Bounds on the spin states of a dimer of e_g ions with four electrons

The cluster has four orbitals and four electrons, with model parameters in eV:
- ions A and B: orbitals z² and x²−y² at ε = 0, with x²−y² raised by 0.5; U = 1.5, J = 0.3
Each atom has Σ εᵢnᵢ + U Σ nᵢ↑nᵢ↓, plus Kanamori's (U − 5J/2)nᵢnⱼ − 2J Sᵢ·Sⱼ + J(c†ᵢ↑c†ᵢ↓cⱼ↓cⱼ↑ + h.c.) for each pair of its orbitals. The hopping −t Σσ (c†ᵢσ cⱼσ + h.c.) has t = 1.4 for A(z²)–B(z²); t = 0.7 for A(x²−y²)–B(x²−y²).

E(S) is this finite model's lowest energy with total spin S, measured from 2.2 eV, the rounded minimum without hopping. Which spin is lowest, and how much of the Hilbert space does a proof need?

Bounds are rounded outwards (lower ones down, upper ones up, after a tiny safety margin that can shift even round values). Differences and percentages come from the printed numbers.

Write n(s) for an atom with n electrons and spin s. The atomic multiplets used below are
- A and B: 0(0) at 0; 1(1/2) at 0 and 0.5; 2(1) at 1.1; 2(0) at 1.417, 1.7 and 2.583; 3(1/2) at 3.5 and 4; 4(0) at 7

Sort the states of spin S into classes by the multiplet on each atom, merging classes that differ by a symmetry of the bond pattern. If a state's parts have lengths xₖ, then ⟨H⟩ ≥ Σ fₖxₖ² − 2Σ τₖₗxₖxₗ, where fₖ is class k's atomic energy and τₖₗ, for l < k, is the norm of the hopping between two classes. So this comparison matrix's lowest eigenvalue bounds E(S) from below. H also conserves the parity of the electron count in each of {A(z²), B(z²)} and {A(x²−y²), B(x²−y²)}, so each parity sector can have its own matrix, and E(S) is at least the least of their bounds. Numerically a lowest state lies in (even, even) for S = 0, 1 and 2. There the matrix has eight classes for S = 0, four classes for S = 1 and one class for S = 2.

class | A B | f | τ to earlier rows, S = 0 | τ to earlier rows, S = 1 | τ to earlier rows, S = 2 | x² at the bound, S = 0 | true weight
1 | 2(1) 2(1) | 0 | – | – | – | 0.367 | 0.392
2 | 2(1) 2(0) | 0.6 | no such state | – | no such state | – | –
3 | 2(0) 2(0) | 0.634 | – | no such state | no such state | 0.019 | 0.020
4 | 2(0) 2(0) | 1.2 | – | no such state | no such state | 0.061 | 0.063
5 | 2(0) 2(0) | 1.8 | – | no such state | no such state | 0.082 | 0.061
6 | 3(1/2) 1(1/2) | 3.5 + 0.5 − 2.2 = 1.8 | 2.42 to 1, 0.360 to 3, 1.40 to 4, 0.990 to 5 | 1.98 to 1, 1.98 to 2 | no such state | 0.254 | 0.261
7 | 3(1/2) 1(1/2) | 4 − 2.2 = 1.8 | 1.21 to 1, 0.720 to 3, 0.700 to 4, 1.98 to 5 | 0.990 to 1, 0.990 to 2 | no such state | 0.180 | 0.166
8 | 2(0) 2(0) | 2.966 | 0.360 to 6, 0.720 to 7 | no such state | no such state | 0.007 | 0.007
9 | 4(0) 0(0) | 4.8 | 0.990 to 6, 1.98 to 7 | no such state | no such state | 0.030 | 0.030

With their entries unrounded, the matrices' lowest eigenvalues are at least −2.867, −2.192 and −0.001. Next, keep all states below a cut in f. Alone they give an upper bound. Keeping their coupling to the rest, whose own block is replaced by floors from its comparison matrix, gives a lower bound. For S = 0 the cuts keep 4 and 18 of 20 states. The last row is a verified diagonalization, and the others took 0.07 s in all.

method | E(0) | E(1) | E(2)
classes by charge alone | ≥ −3.331 | ≥ −2.225 | ≥ −0.001
classes by multiplet | ≥ −2.867 | ≥ −2.192 | ≥ −0.001
classes by multiplet and parity | ≥ −2.867 | ≥ −2.192 | ≥ −0.001
cut at 1 eV | [−2.867, 0.001] | [−1.884, 0.001] | [−0.001, 0.001]
cut at 3 eV | [−2.767, −2.549] | [−1.884, −1.883] | [−0.001, 0.001]
all states | [−2.7661, −2.7660] | [−1.8832, −1.8831] | [−0.0001, 0.0001]

For S = 0 the multiplet bound in the sector shown misses the last row's upper end by 0.101 eV, or 3.7% of |E(0)|, which measures the gain from hopping. Making the true state's couplings between classes all negative changes nothing, so the slack comes from its parts not attaining the norms and floors. The ground state is a singlet, and the triplet is 882.8 to 883.0 meV higher. Given its upper bound, the rows down to classes by charge alone already exclude the other spins shown. Successive intervals from S = 0 are in the ratio 1 : 2.13, where a Heisenberg coupling gives 1 : 2 and pure double exchange gives equal ones.

With every hopping scaled, the bound by multiplet and parity and a numerical eigenvector give these brackets.

factor | E(0) | E(1) | E(2) | width/|E(0)|
0.25 | [−0.2589, −0.2554] | [−0.191, −0.169] | [−0.00001, 0.00001] | 1.4%
0.5 | [−0.963, −0.935] | [−0.748, −0.630] | [−0.00001, 0.00001] | 3.0%
1.5 | [−4.936, −4.759] | [−3.719, −3.236] | [−0.00001, 0.00001] | 3.7%
2 | [−7.051, −6.802] | [−5.265, −4.613] | [−0.00001, 0.00001] | 3.7%